Raising a lower bound a few operators at a time: 7 electrons in 6 orbitals of the radical C[As]C

The radical C₂H₆As (SMILES C[As]C, with its heavy atoms numbered from the left). Bond lengths in Å: C1–As, As–C3 1.97. We keep 7 electrons in 6 localized ROHF/def2-SVP orbitals of the doublet, and freeze the other 44. Filled in the mean field: 1 = σ(C1–As), 2 = σ(As–C3), 3 = sp(As). Half filled: 4 = p(As). Empty: 5 = σ*(C1–As), 6 = σ*(As–C3).

Let a_p and b_p remove an up and a down electron from orbital p, and E_pq = a_p†a_q + b_p†b_q. Then H = Σ h_pq E_pq + ½ Σ (pq|rs) (E_pq E_rs − δ_qr E_ps) is defined by these rounded integrals, with h_pq = h_qp and (pq|rs) = (qp|rs) = (rs|pq). Any others are set to zero. That can drop small repulsion integrals, apart from their mean field, which we add to h. With that and the rounding, this H is only a model of the active space. Energies are in millihartree.
h11 = −2638, h22 = −2638, h33 = −2571, h44 = −2241, h55 = −1997, h66 = −1997, h12 = −97, h13 = −166, h15 = 164, h16 = −39, h23 = −166, h25 = 39, h26 = −164, h35 = 102, h36 = −102, h56 = 6
(11|11) = 573, (11|22) = 290, (11|33) = 305, (11|44) = 317, (11|55) = 467, (11|66) = 292, (22|22) = 573, (22|33) = 305, (22|44) = 317, (22|55) = 292, (22|66) = 467, (33|33) = 483, (33|44) = 382, (33|55) = 332, (33|66) = 332, (44|44) = 382, (44|55) = 317, (44|66) = 317, (55|55) = 430, (55|66) = 295, (66|66) = 430
(12|12) = 8, (13|13) = 16, (14|14) = 15, (15|15) = 113, (16|16) = 10, (23|23) = 16, (24|24) = 15, (25|25) = 10, (26|26) = 113, (34|34) = 74, (35|35) = 42, (36|36) = 42, (45|45) = 18, (46|46) = 18, (56|56) = 16
(11|12) = 10, (11|13) = 30, (11|15) = 71, (11|25) = −22, (11|26) = 45, (11|35) = −61, (11|56) = −20, (22|12) = 10, (22|15) = −45, (22|16) = 22, (22|23) = 30, (22|26) = −71, (22|36) = 61, (22|56) = −20, (33|15) = −67, (33|16) = −7, (33|25) = 7, (33|26) = 67, (33|35) = 14, (33|36) = −14, (33|56) = 20, (44|12) = 6, (44|13) = 13, (44|15) = −50, (44|16) = 5, (44|23) = 13, (44|25) = −5, (44|26) = 50, (44|35) = −12, (44|36) = 12, (55|13) = 15, (55|15) = 49, (55|23) = 7, (55|25) = −13, (55|26) = 45, (55|35) = −33, (55|56) = −9, (66|13) = 7, (66|15) = −45, (66|16) = 13, (66|23) = 15, (66|26) = −49, (66|36) = 33, (66|56) = −9
(12|15) = −5, (12|16) = 8, (12|25) = −8, (12|26) = 5, (12|56) = −9, (13|15) = −10, (13|35) = −23, (13|36) = −9, (14|34) = 14, (14|45) = −15, (15|16) = −7, (15|26) = −14, (15|35) = −9, (15|56) = −7, (16|25) = −7, (16|36) = 7, (16|56) = −11, (23|26) = 10, (23|35) = 9, (23|36) = 23, (24|34) = 14, (24|46) = 15, (25|26) = −7, (25|35) = 7, (25|56) = 11, (26|36) = −9, (26|56) = 7, (34|45) = −15, (34|46) = 15, (35|36) = 16, (35|56) = 7, (36|56) = −7

E₀ is the lowest energy of this finite-basis H for 7 electrons with total spin 1/2. ⟨H⟩ is linear in the moments γ_pq = ⟨E_pq⟩ and Γ(pq|rs) = ⟨E_pq E_rs⟩ − δ_qr γ_ps, the spin-free one- and two-electron reduced density matrices (RDMs). As H is real, we can take the state to be real, with γ_pq = γ_qp and Γ(pq|rs) = Γ(rs|pq) = Γ(qp|sr). Minimizing ⟨H⟩ over all values of the moments that meet a chosen set of necessary conditions is a semidefinite program, and gives a lower bound (the variational 2-RDM method, or bootstrap).

Our operators are the excitations E_pq, the triplet excitations M_pq = √6 b_p†a_q, the singlet pairs S_pq = b_q a_p + b_p a_q, the triplet pairs T_pq = √6 a_q a_p, the hole pairs S† and T†, and c_p = √2 a_p and c†. The square roots only clear fractions. Averaging a state over all directions of its spin leaves γ and Γ unchanged, so we always do so, for trial states too. Then γ and Γ determine the averages of our operators' products. Normal ordering gives
⟨E_pq†E_rs⟩ = δ_pr γ_qs + Γ(qp|rs)
⟨M_pq†M_rs⟩ = 3δ_pr γ_qs − Γ(qp|rs) − 2Γ(qs|rp)
⟨S_pq†S_rs⟩ = Γ(pr|qs) + Γ(ps|qr)
For holes, add 2δ_pq w_rs + 2δ_rs w_pq − δ_ps w_rq − δ_rq w_ps to each Γ(pq|rs), where w = δ − γ.

The N-representability conditions that we impose are:
- Sum rules, two for the number of electrons and one for the total spin: Σ γ_pp = 7, Σ_r Γ(pq|rr) = 6γ_pq and Σ Γ(pq|qp) = −12.
- Box bounds: 0 ≤ γ_pp ≤ 2, 0 ≤ Γ(pp|qq) ≤ 4, and any other γ is within ±1 and Γ within ±2.
- ⟨A†A⟩ ≥ 0 for each single operator A above.
- The square O†O has ⟨O†O⟩ ≥ 0 for every real combination O of the operators in a chosen basis, so that their moment matrix ⟨A†B⟩ is positive semidefinite. It has a block for each type of operator, and the constant 1 counts as type E. Complete blocks give the P (S, T), Q (S†, T†) and G (E, M) conditions.

This H is small enough to diagonalize, so we do that first. To make a trial state, we take the main kets of the exact lowest state, and optimize and round their amplitudes. This trial state, which we don't normalize, gives an upper bound. In its kets, pq creates the singlet pair a_p†b_q† + a_q†b_p†, pp creates a_p†b_p†, and a lone p creates a_p†.
ψ = 100|11 22 33 4⟩ − 10|11 33 66 4⟩ − 10|22 33 55 4⟩ − 3|11 22 55 4⟩ − 3|11 22 66 4⟩ − 3|11 24 33 6⟩ + 3|14 22 33 5⟩ − 2|11 23 66 4⟩ − 2|13 22 55 4⟩ + |11 22 34 5⟩ − |11 22 34 6⟩ − |11 22 56 4⟩ − |11 26 33 4⟩ − |12 33 56 4⟩ + |15 22 33 4⟩ + |33 55 66 4⟩
Its energy is U ≈ −10886.122, and its correlation energy, counted from its first ket, is 28. The orbitals hold 1.98, 1.98, 1.99, 1.00, 0.03 and 0.03 electrons, each rounded separately. By the gap we mean U minus the lower bound, and by a gain or loss a rise or fall of the lower bound. We also solve with complete blocks beforehand, and use that bound and E₀ to judge our progress and decide when to stop.

We start from the 99 operators that come nearest to annihilating ψ, and add 4 by a quick search that, after each solve, takes the candidate with the highest estimated gain per operator. That gives this basis:
Block E: all but the constant, E11, E22, E33, E41, E42, E43, E44, E51, E52, E53, E54, E61, E62, E63 and E64
Block M: all but M41, M42, M43, M51, M52, M53, M54, M61, M62, M63 and M64
Block S: all but S11, S12, S13, S14, S22, S23, S24, S33 and S34
Block S†: all but S45† and S46†
Block T: all but T12, T13, T14, T23, T24 and T34
Block T†: all but T45†, T46† and T56†
Block c: c5, c6
Block c†: c1†, c2†, c3†
The bound is then −10941.8.

At each step we look for single operators or small groups that would rule out the current minimizer, and shortlist them, mainly by cheap estimates that use ψ. We try each candidate by solving again, and keep the one that raises the bound most per operator. Those that we show or work through are picked afterwards: the winner, and a sample that favours large gains and violations. Choices are made before rounding, and ties or very near ties are broken arbitrarily. Gains, losses and computed bounds follow from the rounded gaps, so a very small gain or loss shows as zero. Moments, matrix entries, weights and other diagnostics are each rounded from unrounded values, so they can disagree in the last digits, or show as zero when small. Numbers are computed in floating point unless they are called proved. Proved bounds are rounded outwards, and the windows between them come from the printed numbers, as do percentages. By the minimizer we mean the optimal moments, taken near their analytic centre if they aren't unique.

The dual solution is a certificate: it writes ⟨H⟩ as the bound plus nonnegative terms, such as weighted squares. A term's slack is its value in ψ, so the slacks add up to the gap and show where the bound, or ψ, falls short. In a tight certificate, an operator's square can therefore have a large weight only if the operator nearly annihilates ψ. A certificate's split into squares isn't unique, so squares that we quote in different places can come from different splits.

Step 1. The gap is 55.7. We try 26 candidates, and show 9.
Terms with most slack, taking at most one from each block: 14(2 − Γ(15|26)) has 28; the square of M15 − M26 + 0.98 M35 − 0.98 M36 + … with weight 19 has 7; the square of S33† + 0.83 S11† + 0.83 S22† − 0.28 S35† + … with weight 60 has 6.
(a) The minimizer has Γ(15|26) = 2 (0.02 in ψ; coefficient −28 in ⟨H⟩, counting every term with this moment), γ11 = 1.95, γ66 = 0.04, Γ(15|51) = 0.00 and Γ(26|62) = 0.00. For O = E26 − 0.6 E51,
⟨O†O⟩ = [γ66 + Γ(26|62)] + 0.36[γ11 + Γ(15|51)] − 1.2Γ(15|26) = 0.04 + 0.70 − 2.40 = −1.66, against 0.71 in ψ.
Adding E51 would constrain Γ(15|26), whose box-bound term has slack 28. It gains 28.1.
(b) The minimizer has Γ(16|25) = −1.86 (0.02 in ψ; coefficient −14 in ⟨H⟩), γ22 = 1.95, Γ(16|61) = −0.03 and Γ(25|52) = −0.03. For O = E16 + 0.6 E52,
⟨O†O⟩ = [γ66 + Γ(16|61)] + 0.36[γ22 + Γ(25|52)] + 1.2Γ(16|25) = 0.01 + 0.69 − 2.23 = −1.53, against 0.73 in ψ.
Adding E52 gains 23.2.
Gains from other candidates: E61 → 23.2; E62 → 28.1; M51 → 18.4; M52 → 22.0; S22 → 3.4; T12 → 22.6; T56† → 23.2.
We keep E51, which moves an electron from σ(C1–As) to σ*(C1–As). To see why E15 and E51 go together, note that E15|22 33 55 4⟩ = E51|11 22 33 4⟩. These kets have amplitudes −10 and 100 in ψ, so they cancel in E15 + 0.1 E51. Its square averages to 0.0011 in ψ, against 0.021 for E15 alone. The new certificate has E51 in the square of E15 − 0.39 E26 − 0.27 E35 + 0.2 E51 + …, with weight 89, and its cross terms with E51 supply −14 of the coefficient −28 of Γ(15|26) in ⟨H⟩.

Step 2. The gap is 27.61. We try 25 candidates, and show 11.
Terms with most slack: the square of M26 − 0.97 M15 + 0.97 M36 − 0.97 M35 + … with weight 20 has 7; the square of S22† + 0.95 S33† + 0.35 S11† + 0.25 S66† + … with weight 67 has 5.
(a) The minimizer has Γ(26|26) = −0.31 (−0.20 in ψ; coefficient 113 in ⟨H⟩), Γ(22|22) = 1.93 and Γ(66|66) = 0.010. For O = S66 + 0.2 S22,
⟨O†O⟩ = 2Γ(66|66) + 0.08Γ(22|22) + 0.8Γ(26|26) = 0.020 + 0.154 − 0.248 = −0.074, against 0.047 in ψ.
Adding S22 gains 3.76.
(b) The minimizer has Γ(15|26) = 0.25 (0.02 in ψ; coefficient −28 in ⟨H⟩) and Γ(11|66) = 0.077 (0.049 in ψ). For A = M16, B = M56 and C = M52,
⟨A†A⟩ = 3γ66 − 2Γ(11|66) − Γ(16|61) = 0.017
⟨A†B⟩ = −2Γ(15|66) − Γ(16|65) = 0.012, ⟨B†B⟩ = 3γ66 − 2Γ(55|66) − Γ(56|65) = 0.05
⟨A†C⟩ = −2Γ(15|26) − Γ(16|25) = −0.42, ⟨B†C⟩ = 3γ26 − Γ(25|56) − 2Γ(26|55) = 0.20, ⟨C†C⟩ = 3γ22 − 2Γ(22|55) − Γ(25|52) = 5.71
So O = A − 0.4B + 0.1C has ⟨O†O⟩ = −0.028, against 0.058 in ψ.
Adding M52 gains 0.56.
Gains from other candidates: E41 → 0.69; E43 → 0.27; E61 → 0.08; E62 → 3.32; M51 → 1.33; M62 → 2.36; S11 and S33 → 3.90; S46† → 1.10; T56† → 0.03.
We keep S22, which takes a singlet pair from σ(As–C3). Note that S66|11 33 66 4⟩ = S22|11 22 33 4⟩. These kets have amplitudes −10 and 100 in ψ, so they cancel in S66 + 0.1 S22. Its square averages to 0.0068 in ψ, against 0.046 for S66 alone. The new certificate has S22 in the square of S66 − 0.51 S26 + 0.19 S36 + 0.14 S22 + …, with weight 71, and its cross terms with S22 supply 39 of the coefficient 113 of Γ(26|26) in ⟨H⟩.

Step 3. The gap is 23.85. We try 27 candidates, and show 10.
Slack in each block or other part of the certificate, leaving out any that rounds to zero: E 4.5, M 8.8, S 2.4, S† 6.7, T 0.7, T† 0.8.
(a) The minimizer has Γ(55|55) = 0.005 (0.023 in ψ), Γ(15|15) = −0.26 (−0.20 in ψ; coefficient 113 in ⟨H⟩) and Γ(11|11) = 1.95. For O = S55 + 0.1 S11,
⟨O†O⟩ = 2Γ(55|55) + 0.02Γ(11|11) + 0.4Γ(15|15) = 0.010 + 0.039 − 0.104 = −0.055, against 0.0068 in ψ.
Adding S11 gains 2.16.
(b) The minimizer has Γ(35|35) = −0.17 (−0.06 in ψ; coefficient 42 in ⟨H⟩), Γ(13|13) = 0.02 and Γ(33|33) = 1.96. For O = S55 + 0.1 S11 + 0.1 S33,
⟨O†O⟩ = 2Γ(55|55) + 0.02Γ(11|11) + 0.02Γ(33|33) + 0.4Γ(15|15) + 0.4Γ(35|35) + 0.04Γ(13|13) = 0.010 + 0.039 + 0.039 − 0.104 − 0.068 + 0.001 = −0.083, against 0.024 in ψ.
Adding S11 and S33 gains 4.71, and separately they gain 2.16 and 1.91.
Gains from other candidates: E62 → 1.86; E64 → 0.33; M41 → 0.03; M51 → 1.23; M51, M53 and M62 → 3.78; S33 → 1.91; S46† → 1.23; T46† → 0.08.
We keep S11 and S33. The new certificate has S33 in the square of S66 + 0.97 S55 − 0.36 S26 + 0.11 S33 + …, with weight 44, and its cross terms with S33 supply 20 of the coefficient 42 of Γ(36|36) in ⟨H⟩.

In tables, O combines the new operators, and perhaps some already in the basis, so that its square has a negative average at the minimizer.

Step 4. The gap is 19.14. We try 27 candidates, and show 7.
The off-diagonal moments that lower the minimizer's energy most, relative to ψ, are Γ(26|26) = −0.25 (−0.20 in ψ; coefficient 113 in ⟨H⟩), Γ(15|26) = 0.24 (0.02 in ψ; coefficient −28 in ⟨H⟩), Γ(24|46) = −0.22 (−0.05 in ψ; coefficient 30 in ⟨H⟩) and Γ(14|45) = 0.19 (0.05 in ψ; coefficient −30 in ⟨H⟩).
The minimizer has Γ(24|46) = −0.22 (−0.05 in ψ; coefficient 30 in ⟨H⟩) and γ44 = 1.033 (1.000 in ψ). For A = S24† and B = S46†,
⟨A†A⟩ = 2 − γ22 − γ44 + Γ(22|44) + Γ(24|42) = 0.006
⟨A†B⟩ = −γ26 + Γ(24|46) + Γ(26|44) = −0.21, ⟨B†B⟩ = 2 − γ44 − γ66 + Γ(44|66) + Γ(46|64) = 0.95
So O = A + 0.2B has ⟨O†O⟩ = −0.040, against 0.031 in ψ.
Adding S46† gains 0.88.
Other candidates:
add | O | ⟨O†O⟩ | in ψ | gain
E42 | E46 + 0.2 E42 | −0.048 | 0.035 | 0.86
E62 | E15 − E26 + 0.2 E51 − 0.2 E62 | −0.11 | 0.035 | 1.92
E64 | E24 + 0.6 E34 + 0.2 E64 | −0.033 | 0.026 | 0.33
M51 | M15 + 0.1 M44 − 0.1 M51 | −0.022 | 0.018 | 0.89
S23 | S66 + 0.13 S22 − 0.1 S23 + 0.05 S33 | −0.011 | 0.013 | 0.66
S24 | S46 + 0.2 S24 | −0.027 | 0.035 | 0.30
We keep E62, which moves an electron from σ(As–C3) to σ*(As–C3). Note that E26|11 33 66 4⟩ = E62|11 22 33 4⟩. These kets have amplitudes −10 and 100 in ψ, so they cancel in E26 + 0.1 E62. Its square averages to 0.0011 in ψ, against 0.021 for E26 alone. The new certificate has E62 in the square of E26 − 0.56 E15 − 0.37 E36 + 0.14 E62 + …, with weight 43, and its cross terms with E62 supply −7.0 of the coefficient −28 of Γ(15|26) in ⟨H⟩.

Step 5. The gap is 17.22. We try 29 candidates, and show 7.
Slack by part: single operators 0.1, E 1.9, M 8.3, S 1.4, S† 4.1, T 0.7, T† 0.7.
Terms with most slack: the square of M15 − M26 + 0.99 M35 − 0.99 M36 + … with weight 21 has 6.8; the square of S33† − 0.8 S12† + 0.23 S44† − 0.18 S15† + … with weight 49 has 1.9.
(a) The minimizer has Γ(14|45) = 0.21 (0.05 in ψ; coefficient −30 in ⟨H⟩) and Γ(15|15) = −0.24 (−0.20 in ψ; coefficient 113 in ⟨H⟩). For A = M15, B = M44 and C = M51,
⟨A†A⟩ = 3γ55 − 2Γ(11|55) − Γ(15|51) = 0.103
⟨A†B⟩ = −2Γ(14|45) − Γ(15|44) = −0.41, ⟨B†B⟩ = 3γ44 − 3Γ(44|44) = 2.91
⟨A†C⟩ = −3Γ(15|15) = 0.72, ⟨B†C⟩ = −2Γ(14|45) − Γ(15|44) = −0.41, ⟨C†C⟩ = 3γ11 − 2Γ(11|55) − Γ(15|51) = 5.88
So O = A + 0.1B − 0.1C has ⟨O†O⟩ = −0.027, against 0.018 in ψ.
Adding M51 gains 1.32.
(b) The minimizer has Γ(14|45) = 0.21 (0.05 in ψ; coefficient −30 in ⟨H⟩) and Γ(45|54) = −0.036 (−0.012 in ψ; coefficient 18 in ⟨H⟩). For A = S45, B = S14 and C = S24,
⟨A†A⟩ = Γ(44|55) + Γ(45|54) = 0.014
⟨A†B⟩ = Γ(14|45) + Γ(15|44) = 0.203, ⟨B†B⟩ = Γ(11|44) + Γ(14|41) = 1.00
⟨A†C⟩ = Γ(24|45) + Γ(25|44) = −0.04, ⟨B†C⟩ = Γ(12|44) + Γ(14|42) = 0.00, ⟨C†C⟩ = Γ(22|44) + Γ(24|42) = 1.00
So O = A − 0.2B + 0.03C has ⟨O†O⟩ = −0.029, against 0.036 in ψ.
Adding S14 and S24 gains 0.91, and separately they gain 0.30 and 0.30.
Gains from other candidates: E42 → 0.73; M51 and M62 → 2.51; S45† → 0.88; S46† → 0.88; T45† → 0.07.
We keep M51, which moves an electron from σ(C1–As) to σ*(C1–As) and flips its spin. Note that M15|22 33 55 4⟩ = −M51|11 22 33 4⟩. These kets have amplitudes −10 and 100 in ψ, so they cancel in M15 − 0.1 M51. Its square averages to 0.0058 in ψ, against 0.065 for M15 alone.

Step 6. The gap is 15.90. We try 25 candidates, and show 10.
(a) The minimizer has Γ(24|46) = −0.20 (−0.05 in ψ; coefficient 30 in ⟨H⟩) and γ44 = 1.032 (1.000 in ψ). For A = S24† and B = S46†,
⟨A†A⟩ = 2 − γ22 − γ44 + Γ(22|44) + Γ(24|42) = 0.009
⟨A†B⟩ = −γ26 + Γ(24|46) + Γ(26|44) = −0.19, ⟨B†B⟩ = 2 − γ44 − γ66 + Γ(44|66) + Γ(46|64) = 0.94
So O = A + 0.2B has ⟨O†O⟩ = −0.029, against 0.031 in ψ.
Adding S46† gains 1.07.
(b) The minimizer has Γ(24|46) = −0.20 (−0.05 in ψ; coefficient 30 in ⟨H⟩) and Γ(26|26) = −0.24 (−0.20 in ψ; coefficient 113 in ⟨H⟩). For A = M26, B = M44 and C = M62,
⟨A†A⟩ = 3γ66 − 2Γ(22|66) − Γ(26|62) = 0.105
⟨A†B⟩ = −2Γ(24|46) − Γ(26|44) = 0.39, ⟨B†B⟩ = 3γ44 − 3Γ(44|44) = 2.90
⟨A†C⟩ = −3Γ(26|26) = 0.73, ⟨B†C⟩ = −2Γ(24|46) − Γ(26|44) = 0.39, ⟨C†C⟩ = 3γ22 − 2Γ(22|66) − Γ(26|62) = 5.88
So O = A − 0.1B − 0.1C has ⟨O†O⟩ = −0.023, against 0.018 in ψ.
Adding M62 gains 1.19.
Gains from other candidates: E41 → 0.24; E43 → 0.16; E52 → 0.11; E53 → 1.19; E64 → 0.32; S12 → 0.15; S24 → 0.43; T46† → 0.07.
We keep M62, which moves an electron from σ(As–C3) to σ*(As–C3) and flips its spin. Note that M26|11 33 66 4⟩ = −M62|11 22 33 4⟩. These kets have amplitudes −10 and 100 in ψ, so they cancel in M26 − 0.1 M62. Its square averages to 0.0058 in ψ, against 0.065 for M26 alone.

Step 7. The gap is 14.71. We try 31 candidates, and show 14.
(a) The minimizer has γ44 = 1.032 (1.000 in ψ) and Γ(34|43) = −1.023 (−0.996 in ψ; coefficient 74 in ⟨H⟩). For A = S34† and B = S45†,
⟨A†A⟩ = 2 − γ33 − γ44 + Γ(33|44) + Γ(34|43) = 0
⟨A†B⟩ = −γ35 + Γ(34|45) + Γ(35|44) = 0.13, ⟨B†B⟩ = 2 − γ44 − γ55 + Γ(44|55) + Γ(45|54) = 0.95
So O = A − 0.1B has ⟨O†O⟩ = −0.017, against 0.010 in ψ.
Adding S45† gains 0.88.
(b) The minimizer has Γ(16|36) = −0.06 (0.00 in ψ; coefficient 14 in ⟨H⟩) and Γ(35|36) = −0.10 (−0.02 in ψ; coefficient 32 in ⟨H⟩). For A = E16, B = E36, C = E63 and D = E53,
⟨A†A⟩ = γ66 + Γ(16|61) = 0.0042
⟨A†B⟩ = Γ(16|63) = −0.0036, ⟨B†B⟩ = γ66 + Γ(36|63) = 0.019
⟨A†C⟩ = Γ(16|36) = −0.061, ⟨B†C⟩ = Γ(36|36) = −0.108, ⟨C†C⟩ = γ33 + Γ(36|63) = 1.96
⟨A†D⟩ = Γ(16|35) = −0.047, ⟨B†D⟩ = Γ(35|36) = −0.102, ⟨C†D⟩ = Γ(35|63) = 0.00, ⟨D†D⟩ = γ33 + Γ(35|53) = 1.96
So O = A + 0.7B + 0.07C + 0.06D has ⟨O†O⟩ = −0.0082, against 0.011 in ψ.
Adding E53 and E63 gains 2.35, and separately they gain 1.06 and 1.06.
(c) The minimizer has Γ(45|54) = −0.034 (−0.012 in ψ; coefficient 18 in ⟨H⟩), Γ(34|45) = 0.119 (0.02 in ψ; coefficient −30 in ⟨H⟩), γ33 = 1.97, γ35 = −0.021, γ55 = 0.034 and Γ(34|43) = −1.02. For O = E45 − 0.1 E43,
⟨O†O⟩ = [γ55 + Γ(45|54)] + 0.01[γ33 + Γ(34|43)] − 0.2[γ35 + Γ(34|45)] = 0.0000 + 0.0095 − 0.0196 = −0.0101, against 0.022 in ψ.
Adding E43 gains 0.30.
Gains from other candidates: E11 and E22 → 2.18; E52 → 0.10; E53 → 1.06; E63 → 1.06; M53 → 0.87; M61 → 0.19; M63 → 0.87; S13 and S23 → 1.37; S14 → 0.14; S46† → 0.88; T13 → 0.02.
We keep E53 and E63.

Step 8. The gap is 12.36. We try 29 candidates, and show 7.
Slack by part: single operators 0.1, E 2.6, M 5.0, S 1.0, S† 2.2, T 0.7, T† 0.8.
Terms with most slack: the square of M15 − M26 + 0.92 M35 − 0.92 M36 + … with weight 28 has 4.0; the square of E56 − E65 − 0.61 E12 + 0.61 E21 + … with weight 30 has 1.3; the square of S33† + 0.36 S13† + 0.36 S23† − 0.33 S12† + … with weight 43 has 0.9.
Off the diagonal, the energy is lowered most by Γ(34|45) = 0.12 (0.02 in ψ; coefficient −30 in ⟨H⟩), Γ(34|46) = −0.12 (−0.02 in ψ; coefficient 30 in ⟨H⟩) and Γ(15|15) = −0.222 (−0.197 in ψ; coefficient 113 in ⟨H⟩).
add | O | ⟨O†O⟩ | in ψ | gain
E54, E64 | E34 − 0.1 E54 + 0.1 E64 | −0.026 | 0.016 | 1.09
M53, M63 | M16 + M25 + 0.9 M35 + 0.9 M36 − 0.1 M53 − 0.1 M63 | −0.074 | 0.055 | 0.84
S13, S23 | S55 − S66 + 0.1 S11 − 0.1 S13 − 0.1 S22 + 0.1 S23 | −0.040 | 0.015 | 0.63
S45† | S34† − 0.1 S45† | −0.015 | 0.010 | 0.80
S45†, S46† | S34† − 0.1 S45† + 0.1 S46† | −0.030 | 0.016 | 1.99
S46† | S34† + 0.1 S46† | −0.015 | 0.010 | 0.80
T45† | T14† + 0.8 T24† − 0.03 T45† | −0.0013 | 0.052 | 0.01
We keep S45† and S46†.

Step 9. The gap is 10.37. We try 29 candidates, and show 11.
(a) The minimizer has Γ(34|43) = −1.0117 (−0.996 in ψ; coefficient 74 in ⟨H⟩), Γ(34|46) = −0.076 (−0.02 in ψ; coefficient 30 in ⟨H⟩), Γ(24|46) = −0.121 (−0.05 in ψ; coefficient 30 in ⟨H⟩), γ44 = 1.0168, Γ(24|42) = −0.985, Γ(24|43) = 0.0003 and Γ(46|64) = −0.03. For O = E34 + 0.4 E24 + 0.1 E64,
⟨O†O⟩ = [γ44 + Γ(34|43)] + 0.16[γ44 + Γ(24|42)] + 0.01[γ44 + Γ(46|64)] + 0.8Γ(24|43) + 0.2Γ(34|46) + 0.08Γ(24|46) = 0.0051 + 0.0051 + 0.0099 + 0.0002 − 0.0152 − 0.0097 = −0.0046, against 0.0062 in ψ.
Adding E64 gains 0.07.
(b) The minimizer has Γ(16|36) = −0.06 (0.00 in ψ; coefficient 14 in ⟨H⟩) and Γ(11|66) = 0.058 (0.049 in ψ). For A = M16, B = M36, C = M63 and D = M53,
⟨A†A⟩ = 3γ66 − 2Γ(11|66) − Γ(16|61) = 0.0081
⟨A†B⟩ = −2Γ(13|66) − Γ(16|63) = −0.0049, ⟨B†B⟩ = 3γ66 − 2Γ(33|66) − Γ(36|63) = 0.046
⟨A†C⟩ = −3Γ(16|36) = 0.171, ⟨B†C⟩ = −3Γ(36|36) = 0.269, ⟨C†C⟩ = 3γ33 − 2Γ(33|66) − Γ(36|63) = 5.89
⟨A†D⟩ = −2Γ(15|36) − Γ(16|35) = 0.038, ⟨B†D⟩ = −3Γ(35|36) = 0.24, ⟨C†D⟩ = −2Γ(33|56) − Γ(35|63) = 0.00, ⟨D†D⟩ = 3γ33 − 2Γ(33|55) − Γ(35|53) = 5.89
So O = A + 0.5B − 0.05C − 0.03D has ⟨O†O⟩ = −0.0053, against 0.013 in ψ.
Adding M53 and M63 gains 0.89, and separately they gain 0.38 and 0.38.
Gains from other candidates: E42 → 0.24; M53 → 0.38; M61 → 0.10; M63 → 0.38; S13 → 0.35; S24 → 0.20; S34 → 0.10; T45† → 0.01; T45† and T46† → 0.01.
We keep M53 and M63.

Step 10. The gap is 9.48. We try 28 candidates, and show 7.
add | O | ⟨O†O⟩ | in ψ | gain
E41 | E45 − 0.1 E41 | −0.011 | 0.015 | 0.17
E42 | E46 + 0.1 E42 | −0.011 | 0.015 | 0.17
E54 | E34 + 0.5 E14 − 0.13 E54 | −0.0043 | 0.010 | 0.05
M61 | M15 + 0.8 M25 + 0.2 M26 − 0.1 M51 + 0.04 M44 + 0.03 M61 | −0.0022 | 0.0076 | 0.06
S13 | S55 + 0.1 S11 − 0.05 S13 + 0.05 S33 | −0.0040 | 0.0023 | 0.21
S13, S23 | S55 − S66 + 0.1 S11 − 0.1 S13 − 0.1 S22 + 0.1 S23 | −0.029 | 0.015 | 0.44
S14 | S45 − 0.1 S14 | −0.0056 | 0.015 | 0.07
We keep S13 and S23. The new certificate has S13 in the square of S55 − 0.33 S66 + 0.22 S26 − 0.05 S13 + …, with weight 44, and its cross terms with S13 supply −9.0 of the coefficient −18 of Γ(15|35) in ⟨H⟩.

Step 11. The gap is 9.04. We try 29 candidates, and show 7.
Slack by part: E 1.9, M 2.8, S 1.1, S† 2.0, T 0.3, T† 0.9.
Terms with most slack: the square of M15 − M26 + 0.51 M35 − 0.51 M36 + … with weight 33 has 1.9; the square of E56 − E65 − 0.68 E12 + 0.68 E21 + … with weight 26 has 1.0.
Off the diagonal, the energy is lowered most by Γ(15|33) = 0.002 (−0.018 in ψ; coefficient −134 in ⟨H⟩), Γ(26|33) = −0.002 (0.018 in ψ; coefficient 134 in ⟨H⟩), Γ(14|45) = 0.11 (0.05 in ψ; coefficient −30 in ⟨H⟩) and Γ(24|46) = −0.11 (−0.05 in ψ; coefficient 30 in ⟨H⟩).
Gains from some candidates: E41 → 0.16; E42 → 0.16; E43 → 0.09; M52 and M61 → 0.11; S14 and S24 → 0.22; S24 → 0.08; T45† and T46† → 0.03.
A larger group can help where its members can't. So when progress is slow, we may also add many of a block's operators at once, and repeatedly drop those that the certificate needs least. Of the groups along the way that are small enough for one step (never over 14) and keep over 15% of the gain that the pruning starts with, we take the one that gains most per operator. Blocks that are hardly violated or lack fewer than four operators are left out. A dash means that the operators added gain too little to be worth pruning, or that pruning left no such group.
block | lowest eigenvalue if complete | missing operators | gain from all | group left by pruning | its gain | per operator
E | −0.019 | 12 | 2.38 | E11, E22 | 1.19 | 0.60
M | −0.0052 | 7 | 0.13 | – | – | –
S | −0.016 | 4 | 0.49 | S14, S24, S34 | 0.40 | 0.13
T | −0.000060 | 6 | 0.00 | – | – | –
We keep E11 and E22.

With 17 operators added, the bound is −10893.97 and the gap is 7.85. We stop here to keep the program small.

Gains from completing one block: E → 1.19; M → 0.32; S → 0.19; T → 0.00; T† → 0.10.
Completing every block, which gives all of P, Q and G, would leave a gap of 6.43. Adding the T1 and T2 conditions as well, ⟨O†O + OO†⟩ ≥ 0 for every cubic O, would leave 1.124.

A cheaper search takes the candidate with the highest score per operator at each step, without trying the others. Let −v be the lowest eigenvalue that the candidate's block would have at the minimizer, and s the average in ψ of that eigenvector's square. To offset the factors √6, we divide the violations in blocks M, T and T† by 3 before comparing them. From the same start, each score picks up to 13 operators, and stops sooner if it finds no candidate that fits. These are its picks, and the gap after each:
By the violation v: E51 → 27.61; S22 → 23.85; S11 → 21.69; E62 → 19.59; S33 → 17.22; E41 → 16.49; S46† → 15.28; S45† → 13.77; E42 → 13.11; S13 → 12.53; S23 → 11.77; S14 → 11.61; S24 → 11.19.
By the relative violation v/(v + s): S11 → 52.3; S22 → 48.8; E51 → 21.69; E62 → 19.59; S33 → 17.22; E53 → 16.72; E63 → 16.12; E41 → 15.59; S45† → 14.89; S46† → 13.16; S23 → 12.72; S13 → 12.16; S24 → 11.59.
By their product v²/(v + s): E51 → 27.61; S22 → 23.85; S11 → 21.69; E62 → 19.59; S33 → 17.22; E41 → 16.49; S46† → 15.28; S45† → 13.77; E42 → 13.11; M51 and M62 → 11.60; S13 → 10.98; S23 → 10.16.
The search above left 9.48 after 13 operators.

The sum-of-squares certificate for the conditions that we chose, rounded to rational numbers and verified in exact arithmetic, proves E₀ ≥ −10893.98. These are some of its main squares:
weight | operator | slack
82 | M15 − 0.35 M55 + 0.26 M35 + 0.24 M31 + … | 1.0
81 | M26 + 0.36 M66 − 0.25 M32 + 0.25 M36 + … | 0.8
79 | S33† + 0.23 S11† + 0.23 S22† + 0.23 S44† + … | 0.5
76 | E26 − 0.52 E36 − 0.34 E15 − 0.16 E25 + … | 0.2
44 | E55 − E66 + 0.96 E11 − 0.96 E22 + … | 0.4
43 | S66 − 0.35 S56 + 0.27 S55 + 0.11 S22 + … | 0.2
Since M15 puts an electron into the nearly full σ(C1–As), it nearly annihilates ψ, and its square averages to only 0.065 there.

With the trial state, we have proved −10893.98 ≤ E₀ ≤ −10886.12, a window of 7.86, or 28% of ψ's correlation energy. Our earlier diagonalization gave E₀ ≈ −10886.93, so the lower bound is off by 7.05 and the upper by 0.81.